20 spin-polarized electrons on Haldane's sphere at 2l = 24 with gate-screened repulsion

N = 20 spin-polarized electrons share the 25 orbitals of one Landau level on a sphere, a finite shell with l = 12. That is one flux quantum below the value 2l = (5/4) N of the conjugate Laughlin ν = 4/5 state. With n_m the number of pairs of angular momentum 2l − m (m odd), and Haldane's pseudopotentials V_m as coefficients,
H = 0.2536 n₁ + 0.1097 n₃ + 0.0683 n₅ + 0.0494 n₇ + 0.0389 n₉ + 0.0324 n₁₁ + 0.0281 n₁₃ + 0.0252 n₁₅ + 0.0232 n₁₇ + 0.0218 n₁₉ + 0.0209 n₂₁ + 0.0205 n₂₃.
These are the rounded values for 1/r − 1/√(r² + 16) (in units of e²/εℓ) in the n = 0 Landau level, with r the chord in magnetic lengths ℓ and radius √12. There is no neutralizing background. Bound the ground-state energy E.

After allowing for any numerical error, bounds are rounded outwards (lower ones down, upper ones up), and the certificate's constant down. Gaps come from the printed numbers, and the shares of the excess are rounded to sum to 100%.

The 12 numbers n_m ≥ 0 sum to 190. Spread evenly over the pair states they give 15.853, the mean energy of all 53,130 states. The occupations 0111111111100011111111110 of the L_z orbitals give E ≤ 15.530. An unrestricted determinant (0.3 s) gives E ≤ 15.475. The best vector in 1,394 occupation states (0.8 s) gives E ≤ 15.445. Gaps to the best upper bound are given as shares of the 0.408 gained below that mean.

Minimizing ⟨H⟩ over mean n_m, under conditions that every state obeys, bounds E from below. The rank-k density multipole has the square G_k = 20 + 2 Σ R_k(m) n_m ≥ 0, where the 6j symbol in R_k(m) = 25(−1)^m{12 12 24−m; 12 12 k} makes it a polynomial in x = (24 − m)(25 − m)/312 − 1: R₁ = x, R₂ = (312 x² + x − 104)/207. The five holes form h_m = n_m − (3/5) w_m ≥ 0 pairs in a channel of w_m states, so n₁ ≥ 141/5, n₃ ≥ 129/5, n₅ ≥ 117/5 and so on.
With G₁ alone, the minimum 9.071 has n₇ = 160 and n₉ = 30, where R₁ ≈ −0.019, −0.231 and G₁ = 0. Dually, with rounded multipliers, every V_m ≥ 0.0503 + 0.0496 R₁, and Σ R_k n_m ≥ −10, so E ≥ 190·0.0503 − 10·0.0496 ≥ 9.061.
With G₁ and G₂ alone, the minimum 11.575 has n₃ ≈ 20.21, n₅ ≈ 122.98 and n₂₃ ≈ 46.82, where R₂ ≈ −0.152, −0.430, 0.981 and G₁ = G₂ = 0. Dually, again with rounded multipliers, every V_m ≥ 0.0690 + 0.1013 R₁ + 0.0531 R₂, so E ≥ 190·0.0690 − 10·0.1544 ≥ 11.566.
With G₁, …, G₃ alone, the minimum 13.237 has n₁ ≈ 0.679, n₃ ≈ 95.54, n₁₃ ≈ 76.30 and n₁₅ ≈ 17.48, where R₃ ≈ 0, −0.449, 0.391, 0.173 and G₁ = G₂ = G₃ = 0.
With G₁, …, G₄ alone, the minimum 14.556 has n₁ ≈ 15.99, n₃ ≈ 64.15, n₉ ≈ 20.94, n₁₁ ≈ 69.38 and n₂₃ ≈ 19.53, where R₄ ≈ −0.298, −0.287, 0.202, −0.134, 0.936 and G₁ = G₂ = G₃ = G₄ = 0.
Each row gives the bound, and the multipole that its minimum violates most, both from unrounded n_m.
conditions | E ≥ | gap | worst multipole | time
G_k, k ≤ 1 | 9.071 | 1562% | G₂ = −166 | <1 ms
G_k, k ≤ 2 | 11.575 | 949% | G₃ = −165 | 1 ms
G_k, k ≤ 3 | 13.237 | 541% | G₄ = −109 | 2 ms
G_k, k ≤ 4 | 14.556 | 218% | G₁₁ = −70 | 2 ms
G_k, k ≤ 5 | 14.874 | 140% | G₉ = −50 | 3 ms
G_k, k ≤ 6 | 14.900 | 134% | G₉ = −46 | 3 ms
G_k, k ≤ 8 | 14.900 | 134% | G₉ = −46 | 4 ms
G_k, k ≤ 10 | 14.924 | 128% | G₁₁ = −51 | 5 ms
G_k, k ≤ 12 | 14.978 | 114% | G₁₃ = −12 | 9 ms
G_k, k ≤ 16 | 15.004 | 108% | G₂₁ = −2.9 | 10 ms
G_k, k ≤ 20 | 15.004 | 108% | G₂₁ = −2.9 | 20 ms
G_k, k ≤ 24 | 15.010 | 107% | all ≥ 0 | 20 ms
all G_k, holes | 15.426 | 4.7% | all ≥ 0 | 40 ms
Onsager's choice, subtracting the potential's own multipole expansion, gives 13.912 (gap 376%).

A rounded certificate for the full linear program subtracts
0.02755 G₁ + 0.00853 G₂ + 0.00029 G₅ + 0.14573 h₁ + 0.02672 h₃ + 0.00439 h₅ + 0.00062 h₁₁ + 0.00087 h₁₃ + 0.00076 h₁₅ + 0.00048 h₁₇ + 0.00018 h₁₉
from H, leaving the constant 4.210510 and pair energies ≥ 0.059026. So E ≥ 190·0.059026 + 4.210510 ≥ 15.425. The best trial state's excess of 0.020 over that sits, by unrounded values, in h₅ (37%), G₂ (35%), G₅ (7%), G₁ (5%) and h₁₁ (3%), with the other 13% in smaller terms. The unrounded certificate, which isn't printed, proves the stronger 15.426.

For cubic O, O†O + OO† has no three-body part, so it constrains the n_m too. Its positivity for O = a†a†a† (T1: 31 blocks up to 4×4, 80 ms) leaves the bound as it is. Adding O = a†a†a (T2: 35 blocks up to 12×12, 0.2 s) gives 15.434 (gap 2.7%). In all, 15.434 ≤ E ≤ 15.445, with the lower bound from the run with T2, whose own certificate isn't printed.

The mean n_m for m ≤ 19 at each optimum, and the structure factor from all the unrounded n_m (uncertified):
m | x | spread evenly | linear program | + T1, T2 | best trial
1 | 0.77 | 29.77 | 28.20 | 28.20 | 28.20
3 | 0.48 | 27.23 | 25.80 | 25.80 | 25.80
5 | 0.22 | 24.70 | 23.40 | 23.88 | 25.00
7 | −0.02 | 22.17 | 25.50 | 25.76 | 24.22
9 | −0.23 | 19.63 | 22.58 | 20.74 | 20.30
11 | −0.42 | 17.10 | 16.20 | 16.92 | 17.18
13 | −0.58 | 14.57 | 13.80 | 13.80 | 14.44
15 | −0.71 | 12.03 | 11.40 | 11.52 | 11.87
17 | −0.82 | 9.50 | 9.00 | 9.38 | 9.42
19 | −0.90 | 6.97 | 6.60 | 7.18 | 7.02
G_k/20 for k = 1, …, 12, linear program: 0, 0, 0.25, 0.63, 0, 0.19, 0.27, 0.44, 0.12, 0.22, 0.24, 0.31.
+ T1, T2: 0.00, 0.02, 0.24, 0.54, 0.14, 0.12, 0.29, 0.34, 0.25, 0.18, 0.21, 0.30.
Best trial: 0.002, 0.04, 0.26, 0.42, 0.23, 0.18, 0.23, 0.29, 0.27, 0.24, 0.24, 0.27.

Adding ⟨H⟩ ≤ 15.445 and extremizing each quantity proves that every ground state has 28.20 ≤ ⟨n₁⟩ ≤ 28.28, 25.80 ≤ ⟨n₃⟩ ≤ 26.29, 4.97 ≤ ⟨G₄⟩ ≤ 13.12 and G₁ ≤ 0.353. As L(L + 1) = 156 G₁, its angular momentum is L ≤ 6, out of a possible 50.